An infinite checkered ladder of BP, with a cell of 7.4 bohr and model ions

The chain runs along x with period a = 7.4 bohr, and each cell holds B at (0, 1.85, 0), (1/2, −1.85, 0) and P at (0, −1.85, 0), (1/2, 1.85, 0), given as (x/a, y, z) with y and z in bohr. The atoms are clamped model ions, with Z = 3, r_c = 0.9 for B, and Z = 5, r_c = 0.9 for P. They repel as point charges, and attract an electron by −Z[erf(2r/r_c + 2) + erf(2r/r_c − 2)]/2r. Electrons, N = 16 per cell, move in all of three-dimensional space with kinetic energy p²/2 and repulsion 1/r (atomic units). Bound the ground-state energy per cell, e, in the limit of long periodic supercells. Then do the same for a second geometry (alternating linear chain), with N = 8. That chain runs along x with period a = 7 bohr, and each cell holds B at (0, 0, 0) and P at (1/2, 0, 0), given as (x/a, y, z) with y and z in bohr.

Bounds are rounded outwards (lower ones down, upper ones up). Gaps, percentages and bounds on energy differences come from the printed numbers.

From below. Replace the repulsion by erf(r/s)/r with s = 1.6, which is smaller and has a positive Fourier transform. Its energy then lies above its tangent at any reference charge (Onsager). Neutralize each ion by Gaussian clouds ∝ exp(−r²/w²), with the charges B 3 (w = 2); P 5 (w = 1.8). The electrons become independent, and a cloud of charge q adds q erf(r/√(w² + s²))/r to its ion's potential, which makes it short-ranged:

r | 0.5 | 1 | 2 | 3 | 4
B | 0.68 | −0.61 | −0.40 | −0.098 | −0.020
P | 1.3 | −0.90 | −0.60 | −0.13 | −0.024

The constants per cell are −N/(s√π) = −5.642 for the electrons' self-energy, −12.507 for the clouds', and 2.519 from the leftover repulsions Σqq′ erfc(d/√(w² + w′² + s²))/d between sites at distance d. They come from these pairs, at unrounded d:

pair | d | number per cell | energy
B–P | 3.700 | 6 | 2.302
B–B | 5.233 | 2 | 0.078
P–P | 5.233 | 2 | 0.132
B–B | 7.400 | 2 | 0.003
P–P | 7.400 | 2 | 0.003
others | – | – | 0.001

Neumann walls can only lower the levels, so cut space at a centred tube of cross-section 14 × 11. Outside it the potential exceeds −0.0051, so nothing there lies below the Fermi level, −0.0801. Each screened ion's potential is negative from the walls on, so adding its mirror images lowers the potential inside and makes it periodic. Those bands are certified with 3091 cosine and plane waves, where a Schur complement for the others costs 0.0047, and on 17 k-points, where concavity in k costs 0.0050. With both allowances they sum to at least −5.195, and the occupied ones, with all but the farthest waves' part of that complement, are:

band | parity | near k = 0 | sampled range | electrons | energy
1 | even in z | −0.708 | −0.708 to −0.624 | 2 | −1.359
2 | even in z | −0.506 | −0.624 to −0.506 | 2 | −1.093
3 | even in z | −0.368 | −0.434 to −0.368 | 2 | −0.820
4 | even in z | −0.304 | −0.388 to −0.250 | 2 | −0.618
5 | even in z | −0.234 | −0.237 to −0.140 | 2 | −0.396
6 | odd in z | −0.225 | −0.225 to −0.144 | 2 | −0.395
7 | even in z | −0.189 | −0.205 to −0.111 | 2 | −0.317
8 | odd in z | −0.083 | −0.144 to −0.080 | 2 | −0.190
The energies total −5.188. Concavity, the farthest waves and rounding take off another 0.007.

From above. Take Bloch orbitals that vanish on the walls (2669 waves, periodic parts frozen around each of 6 k-points). Confining the electric field to the tube can only raise its energy (Thomson), which bounds the electrostatics by an Ewald sum over mirror images, whose cores only repel. The freezing damps exchange at separation r by no more than a factor 1 − (r/24)², and what lies beyond is negative and dropped.

trial state | kinetic | ions and Hartree ≤ | exchange ≤ | e ≤ | time
unpolarized | 7.040 | −18.855 | −4.503 | −16.31 | 5 s

The lower bound depends on the clouds as follows, each with its own s. The sums list the three constants in the order above, and gaps are relative to the trial state's exchange energy.

clouds | s | constants + bands | e ≥ | gap to −16.31, over 4.503 | time
points (w = 0) | 2.3 | −3.925 − 16.680 + 0.574 − 3.417 | −23.45 | 159% | 5 s
B 3 (w = 2); P 5 (w = 1.8) | 1.6 | −5.642 − 12.507 + 2.519 − 5.195 | −20.83 | 100% | 5 s

At fixed clouds, s trades two losses, measured here in the best trial state: the dropped repulsion erfc(r/s)/r, mirror images included, and the energy of the density's fluctuations about its mean.

s | dropped repulsion | fluctuations | constants + bands | e ≥
0.72 | 0.389 | 8.37 | −12.538 − 14.143 + 1.556 − 1.197 | −26.33
1.1 | 0.937 | 4.38 | −8.206 − 13.519 + 1.874 − 2.243 | −22.10
1.6 | 2.04 | 2.29 | −5.642 − 12.507 + 2.519 − 5.195 | −20.83
2 | 3.21 | 1.51 | −4.514 − 11.646 + 3.227 − 8.499 | −21.44
2.4 | 4.57 | 1.05 | −3.761 − 10.801 + 4.095 − 12.249 | −22.72

The walls can also be moved in. The spreads are the electrons' uncertified rms y and z.

tube | potential outside ≥ | e ≥ (Neumann) | spread | e ≤ (Dirichlet) | spread
10 × 7 | −0.21 | −21.44 | some at the floor | −15.65 | 2.16, 1.22
12 × 9 | −0.036 | −20.90 | 2.22, 1.39 | −16.21 | 2.24, 1.33
14 × 11 | −0.0051 | −20.83 | 2.19, 1.37 | −16.31 | 2.28, 1.38

So −20.83 ≤ e ≤ −16.31, a gap of 0.283 per electron. Per cell it is 100% of the trial exchange energy and 28% of the upper bound's size. Narrowing the tube to 10 × 7 costs 0.61 below and 0.66 above, and there the proved floor outside, which is not sharp, limits the Fermi level. At s = 1.6 the two losses make up 45.1% and 50.7% of the gap, and the band sum's allowances 0.2%, which leaves 4.0% for the rest.

The second chain. With s = 1.7 and the clouds B 1.6 (w = 1.8) + 1.4 (w = 2.7); P 5 (w = 1.8), the pair terms include 1.191 from 2 B–P at 3.500, 0.010 from 1 B–B at 7.000 and 0.004 from 1 P–P at 7.000. In a tube of 11 × 11, the floor outside is −0.0059 and the bands fill to −0.144:

band | parity | near k = 0 | sampled range | electrons | energy
1 | even in y, even in z | −0.650 | −0.650 to −0.597 | 2 | −1.254
2 | even in y, even in z | −0.323 | −0.491 to −0.323 | 2 | −0.824
3 | even in y, odd in z | −0.201 | −0.201 to −0.144 | 2 | −0.353
4 | odd in y, even in z | −0.201 | −0.201 to −0.144 | 2 | −0.353
The energies total −2.784. Concavity, the farthest waves and rounding take off another 0.004.

trial state | kinetic | ions and Hartree ≤ | exchange ≤ | e ≤ | time
unpolarized | 3.273 | −9.285 | −2.152 | −8.16 | 1 s

clouds | s | constants + bands | e ≥ | gap to −8.16, over 2.152 | time
points (w = 0) | 2.5 | −1.805 − 7.673 + 0.409 − 2.404 | −11.48 | 154% | 1 s
B 3 (w = 2.2); P 5 (w = 1.8) | 1.7 | −2.655 − 6.040 + 1.169 − 2.746 | −10.28 | 99% | 1 s
B 1.6 (w = 1.8) + 1.4 (w = 2.7); P 5 (w = 1.8) | 1.7 | −2.655 − 6.034 + 1.205 − 2.788 | −10.28 | 99% | 1 s

s | dropped repulsion | fluctuations | constants + bands | e ≥
0.77 | 0.194 | 3.88 | −5.862 − 6.888 + 0.844 − 0.748 | −12.66
1.2 | 0.477 | 1.96 | −3.761 − 6.532 + 0.978 − 1.413 | −10.73
1.7 | 0.951 | 1.06 | −2.655 − 6.034 + 1.205 − 2.788 | −10.28
2.1 | 1.42 | 0.713 | −2.149 − 5.620 + 1.436 − 4.151 | −10.49
2.5 | 1.93 | 0.505 | −1.805 − 5.217 + 1.704 − 5.612 | −10.93

tube | potential outside ≥ | e ≥ (Neumann) | spread | e ≤ (Dirichlet) | spread
7 × 7 | −0.14 | −10.56 | 1.41, 1.41 | −7.77 | 1.23, 1.23
9 × 9 | −0.030 | −10.32 | 1.40, 1.40 | −8.09 | 1.34, 1.34
11 × 11 | −0.0059 | −10.28 | 1.38, 1.38 | −8.16 | 1.40, 1.40

So −10.28 ≤ e ≤ −8.16, a gap of 0.265 per electron. Per formula unit (2 in the first cell and 1 in the second), the second energy minus the first lies between −2.13 and 2.26, though the upper bounds alone differ by −0.005.